Ising model on the cation lattice of the Th₃P₄ structure type, with J₁, J₂, J₃ and J₄

The infinite cation lattice of the Th₃P₄ structure type has sites (1,0,−2), (−2,1,0), (2,3,0), (0,−2,1), (3,0,2), (0,2,3), repeated with periods (4,4,4), (4,−4,4) and (−4,4,4), with metric R² = x² + y² + z². Each site has a spin σ = ±1, and H = Σ J σᵢσⱼ, counting each pair once, with couplings labelled by symmetry class.

class | R² | example | pairs per site
1 | 14 | (−2,1,0) to (0,−2,1) | 4
2 | 20 | (−2,1,0) to (2,3,0) | 2
3 | 30 | (−2,1,0) to (3,0,2) | 4
4 | 46 | (6,1,0) to (0,−2,1) | 4

Bound the ground-state energy per site, E₀, for (J₁, J₂, J₃, J₄) = (5, −2, −2, 2), (5, −1, 3, −1), (−3, 2, 1, 1) and (−8, 2, 1, 3).

With spatial averages C = ⟨σᵢσⱼ⟩, the energy per site is E = 4J₁C₁ + 2J₂C₂ + 4J₃C₃ + 4J₄C₄. An inequality that holds in every state of a small cluster can be averaged over all the cluster's symmetry images. That makes it a linear constraint on these moments in any configuration, periodic or not. Below, a, b, c, … are the values on a cluster's sites, in order, and brackets give the classes of their pairs. Each step adds a constraint that the last optimum violates, and minimizes E again. The steps were picked from a wider search, with the final certificate known.

For (5, −2, −2, 2), E = 20C₁ − 4C₂ − 8C₃ + 8C₄. Term by term, E ≥ −40 at the moments (C₁, C₂, C₃, C₄) = (−1, 1, 1, −1).
On the triangle a (6,1,0), b (0,−2,1), c (3,0,2) [ac, bc in class 1; ab in 4], ⟨(a+b+c)²⟩ = 3 + 4C₁ + 2C₄ ≥ 1, as the sum is odd, so L₁ = 1 + 2C₁ + C₄ ≥ 0. It was −2 at the last optimum; now linear programming gives E ≥ −24 at (−1, 1, 1, 1).
On the equilateral triangle a (1,0,−2), b (−2,1,0), c (0,−2,1) [all pairs in class 1], (a+b+c)² ≥ 1 gives L₂ = 1 + 3C₁ ≥ 0. It was −2; now E ≥ −64/3 at (−1/3, 1, 1, −1/3).
On (6,1,0), (2,3,0), (0,−2,1) [ab in 2; bc in 3; ac in 4], (a−b+c)² ≥ 1 gives L₃ = 1 − C₂ − C₃ + C₄ ≥ 0. It was −4/3; now E ≥ −16 at (−1/3, −1/3, 1, −1/3).
On (−2,1,0), (0,6,1), (3,0,2) [ab, ac in 3; bc in 4], (b+c−a)² ≥ 1 gives L₄ = 1 − 2C₃ + C₄ ≥ 0. It was −4/3; now E ≥ −40/3 at (−1/3, 1/3, 1/3, −1/3).
On a (4,2,−3), b (1,0,−2), c (−1,4,−2), d (−2,1,0), e (2,3,0), f (0,6,1), g (3,0,2) [ab, ae, bd, be, cd, ce, cf, ef, eg in 1; bc, bg, de in 2; ac, ag, df, dg in 3; ad, bf, fg in 4; af, cg in a further class 5, with R² = 48], ⟨(c+e+f+g−a−b−d)²⟩ = 7 + 6C₁ − 6C₂ − 8C₃ + 2C₄ ≥ 1, so L₅ = 3 + 3C₁ − 3C₂ − 4C₃ + C₄ ≥ 0. It was −2/3; now E ≥ −112/9 at (−1/3, 1/9, 1/3, −1/3).
On a (6,1,0), b (0,−2,1), c (3,0,2), d (0,2,3), e (6,−1,4) [ac, bc, cd, ce in 1; ae, bd in 2; ab, ad, be, de in 4], ⟨(a+b+c+d+e)²⟩ = 5 + 8C₁ + 4C₂ + 8C₄ ≥ 1, so L₆ = 1 + 2C₁ + C₂ + 2C₄ ≥ 0. It was −2/9; now E ≥ −12 at (−1/3, 1/3, 1/6, −1/3).
The certificate is E + 12 = 2L₁ + 2L₂ + 2L₅ + 2L₆, in which no term is negative. From above, a search of periodic cells suggests σ = −1 only at (−5,0,−6), (−3,4,−6), (2,−3,−4), (−2,−1,−4), (6,−1,−4), (2,5,−4), (−1,−4,−2), (1,0,−2), (−1,4,−2), (1,8,−2), (6,1,0), (2,3,0), (0,−2,1), (−5,0,2), (−3,4,2), (0,−6,3), (0,2,3), (−4,2,5), (4,2,5), (4,−2,7), (4,6,7), (6,1,8), (2,3,8), (0,−2,9), with periods (8,8,0), (8,−8,0), (0,0,16) (48-site cell). Per cell 128 of 192, 32 of 96, 80 of 192 and 128 of 192 pairs are antiparallel, which matches the optimum, so E₀ = −12.
Relative to the ordering energy (a uniformly random configuration’s energy minus this one’s), 12, the gap went 233%, 100%, 78%, 33%, 11%, 3.7%, 0, and dropping one constraint reopens it to 2.2% (L₁), 33% (L₂), 11% (L₅) or 3.7% (L₆). For general couplings the multipliers are 7J₃ + 4J₄ − 4J₂ on L₁, (4J₁ + 4J₂ − 5J₃ − 8J₄)/3 on L₂, −J₃ on L₅ and 2J₂ − 3J₃ on L₆. Varying J₃ alone, the proof holds for −16/7 ≤ J₃ ≤ −4/3. Above −4/3 the structure is beaten by σ = +1 only where y ≡ 1 mod 2 (6-site cell), with moments (−1/3, 1, −1/3, −1/3).

For (5, −1, 3, −1), E = 20C₁ − 2C₂ + 12C₃ − 4C₄. With L₁ to L₆, E ≥ −74/3 at (−1/3, 1, −1, 1).
On (−2,1,0), (0,−2,1), (3,0,2) [ab, bc in 1; ac in 3], (a+b+c)² ≥ 1 gives L₇ = 1 + 2C₁ + C₃ ≥ 0. It was −2/3; now E ≥ −18 at (0, 1, −1, 1).
On the sites of L₃, (b+c−a)² ≥ 1 gives L₈ = 1 − C₂ + C₃ − C₄ ≥ 0. It was −2; now E ≥ −14 at (−1/3, −1/3, −1/3, 1).
On (6,1,0), (0,−2,1), (0,2,3) [bc in 2; ab, ac in 4], (b+c−a)² ≥ 1 gives L₉ = 1 + C₂ − 2C₄ ≥ 0. It was −4/3; now E ≥ −118/9 at (−1/3, 1/9, −1/3, 5/9).
On a (1,0,−2), b (4,−2,−1), c (2,3,0), d (0,−2,1), e (3,0,2) [ab, ac, ad, be, ce, de in 1; ae, bd in 2; bc, cd in 3], ⟨(a+b+c+d+e)²⟩ = 5 + 12C₁ + 4C₂ + 4C₃ ≥ 1, so L₁₀ = 1 + 3C₁ + C₂ + C₃ ≥ 0. It was −2/9; now E ≥ −38/3 at (−1/3, 1/3, −1/3, 1/3).
On a (4,2,−3), b (1,0,−2), c (6,1,0), d (2,3,0), e (0,6,1), f (3,0,2), g (5,4,2), k (0,2,3), add these lines, whose means follow the arrows:
  2ac + ab + ad + bd + cf + cg + df + dg + dk + fk → 11C₁
  bf + cd − ek → C₂
  af + ag + bc + bk + eg → 5C₃
  −(be + ef) → −2C₄
Over 2⁸ states the least sum is −5, so L₁₁ = 5 + 11C₁ + C₂ + 5C₃ − 2C₄ ≥ 0. It was −2/3; now E ≥ −110/9 at (−1/3, 5/9, −1/3, 1/9).
The certificate is E + 110/9 = (2/9)L₂ + 6L₇ + (8/3)L₈ + (2/3)L₁₁. Take σ = −1 only where z ≡ 0, 2 mod 6 (18-site cell). Per cell 48 of 72, 8 of 36, 48 of 72 and 32 of 72 pairs are antiparallel, which matches the optimum, so E₀ = −110/9.
Relative to the ordering energy, 110/9, the gap went 102%, 47%, 15%, 7.3%, 3.6%, 0, and dropping one constraint reopens it to 0.62% (L₂), 16% (L₇), 32% (L₈) or 3.6% (L₁₁). The simpler choice of σ = +1 only where y ≡ 1 mod 2 (6-site cell) has moments (−1/3, 1, −1/3, −1/3), so the certificate's nonzero term is L₁₁ = 4/3, and it lies (2/3)·(4/3) = 8/9 above the lower bound.

For (−3, 2, 1, 1), E = −12C₁ + 4C₂ + 4C₃ + 4C₄. With L₁ to L₁₁, E ≥ −24 at (1, −1, −1, −1).
On the sites of L₁, (a+b−c)² ≥ 1 gives L₁₂ = 1 − 2C₁ + C₄ ≥ 0. It was −2; now E ≥ −14 at (1/2, −1, −1, 0).
On (1,0,−2), (−2,1,0), (2,3,0) [ab, ac in 1; bc in 2], (b+c−a)² ≥ 1 gives L₁₃ = 1 − 2C₁ + C₂ ≥ 0. It was −1; now E ≥ −11 at (1/4, −1/2, −1, −1/2).
On the sites of L₄, (a+b+c)² ≥ 1 gives L₁₄ = 1 + 2C₃ + C₄ ≥ 0. It was −3/2; now E ≥ −8 at (3/5, 1/5, −3/5, 1/5).
On the sites of L₁₀, ⟨(b+c+d−a−e)²⟩ = 5 − 12C₁ + 4C₂ + 4C₃ ≥ 1, so L₁₅ = 1 − 3C₁ + C₂ + C₃ ≥ 0. It was −6/5; now E ≥ −32/5 at (1/5, −1/5, −1/5, −3/5).
On the sites of L₆, ⟨(a+b−c+d+e)²⟩ = 5 − 8C₁ + 4C₂ + 8C₄ ≥ 1, so L₁₆ = 1 − 2C₁ + C₂ + 2C₄ ≥ 0. It was −4/5; now E ≥ −16/3 at (1/3, 1/3, −1/3, −1/3).
On a (1,0,−2), b (6,1,0), c (2,3,0), d (0,−2,1), e (0,2,3) [ac, ad, ce in 1; bc, de in 2; ab, ae, cd in 3; bd, be in 4], ⟨(a+b−c−d+e)²⟩ = 5 − 6C₁ − 4C₂ + 6C₃ ≥ 1, so L₁₇ = 2 − 3C₁ − 2C₂ + 3C₃ ≥ 0. It was −2/3; now E ≥ −26/5 at (1/4, 1/10, −7/20, −3/10).
On a (1,0,−2), b (4,−2,−1), c (−2,1,0), d (2,3,0), e (0,2,3) [ab, ac, ad, ce, de in 1; cd in 2; ae, bd in 3; bc in 4; be in 5], ⟨(b+c+d−a−e)²⟩ = 5 − 10C₁ + 2C₂ + 4C₃ + 2C₄ − 2C₅ ≥ 1, so 2 − 5C₁ + C₂ + 2C₃ + C₄ − C₅ ≥ 0. On a (6,1,0), b (2,3,0), c (0,−2,1), d (3,0,2), e (4,2,5) [ad, bd, cd, de in 1; ab in 2; ae, bc, be in 3; ac in 4; ce in 5], ⟨(a+b+c−d+e)²⟩ = 5 − 8C₁ + 2C₂ + 6C₃ + 2C₄ + 2C₅ ≥ 1, so 2 − 4C₁ + C₂ + 3C₃ + C₄ + C₅ ≥ 0. Adding these two cancels C₅ and leaves L₁₈ = 4 − 9C₁ + 2C₂ + 5C₃ + 2C₄ ≥ 0. It was −2/5; now E ≥ −5 at (3/8, 1/4, −1/8, −1/4).
The certificate is E + 5 = (3/2)L₁₅ + (3/2)L₁₆ + (1/2)L₁₈. Take σ = −1 only where x − y + z ≡ 1, 3, 5, 15 mod 16 (24-site cell). Per cell 36 of 96, 24 of 48, 60 of 96 and 60 of 96 pairs are antiparallel, and the moments are (1/4, 0, −1/4, −1/4), so E₀ = −5.
Relative to the ordering energy, 5, the gap went 380%, 180%, 120%, 60%, 28%, 6.7%, 4.0%, 0, and dropping one constraint reopens it to 12% (L₁₅), 26% (L₁₆) or 4.0% (L₁₈). The simpler choice of σ = −1 only where x − z ≡ 1, 2, 3, 13, 14, 15 mod 16 (12-site cell) has moments (1/3, 1/3, 0, −1/3), so the certificate's nonzero terms are L₁₅ = 1/3 and L₁₈ = 1, and it lies (3/2)·(1/3) + (1/2)·1 = 1 above the lower bound.

For (−8, 2, 1, 3), E = −32C₁ + 4C₂ + 4C₃ + 12C₄. With L₁ to L₁₈, E ≥ −29/2 at (3/8, 1/4, −1/8, −1/4).
On a (4,2,−3), b (1,0,−2), c (−2,1,0), d (2,3,0), e (0,−2,1), f (3,0,2), g (−3,4,2), k (0,2,3), l (2,−3,4), add:
  −(ab + ad + bc + be + ce + cg + df + dk + el + fk + fl + gk) → −12C₁
  −(bf + cd + ek) → −3C₂
  af + bk + cf + de + dg + kl → 6C₃
  ac + bl + eg → 3C₄
Over 2⁹ states the least sum is −6, so L₁₉ = 2 − 4C₁ − C₂ + 2C₃ + C₄ ≥ 0. It was −1/4; now E ≥ −72/5 at (2/5, 1/5, 0, −1/5).
The certificate is E + 72/5 = (46/5)L₁₂ + (16/5)L₁₅ + (6/5)L₁₆ + (2/5)L₁₉. Take σ = −1 only where x + y + z ≡ 1, 3, 5, 7, 19 mod 20 (30-site cell). Per cell 36 of 120, 24 of 60, 60 of 120 and 72 of 120 pairs are antiparallel, which matches the optimum, so E₀ = −72/5.
Relative to the ordering energy, 72/5, the gap went 0.69%, 0, and dropping one constraint reopens it to 20% (L₁₂), 8.3% (L₁₅), 5.2% (L₁₆) or 0.69% (L₁₉). For general couplings the multipliers are (−14J₁ − 6J₂ − 30J₃ − 8J₄)/5 on L₁₂, (4J₂ − 4J₁ − 8J₄)/5 on L₁₅, (6J₁ + 4J₂ + 10J₃ + 12J₄)/5 on L₁₆ and (2J₁ − 2J₂ + 10J₃ + 4J₄)/5 on L₁₉. Varying J₄ alone, the proof holds for 5/2 ≤ J₄ ≤ 5. Below 5/2 the structure is beaten by σ = +1 everywhere, with moments (1, 1, 1, 1). Above 5 it is beaten by σ = −1 only where x − z ≡ 1, 2, 3, 13, 14, 15 mod 16 (12-site cell), with moments (1/3, 1/3, 0, −1/3).

The searches whose results were kept took 0.4 s, with candidate clusters and inequalities already listed.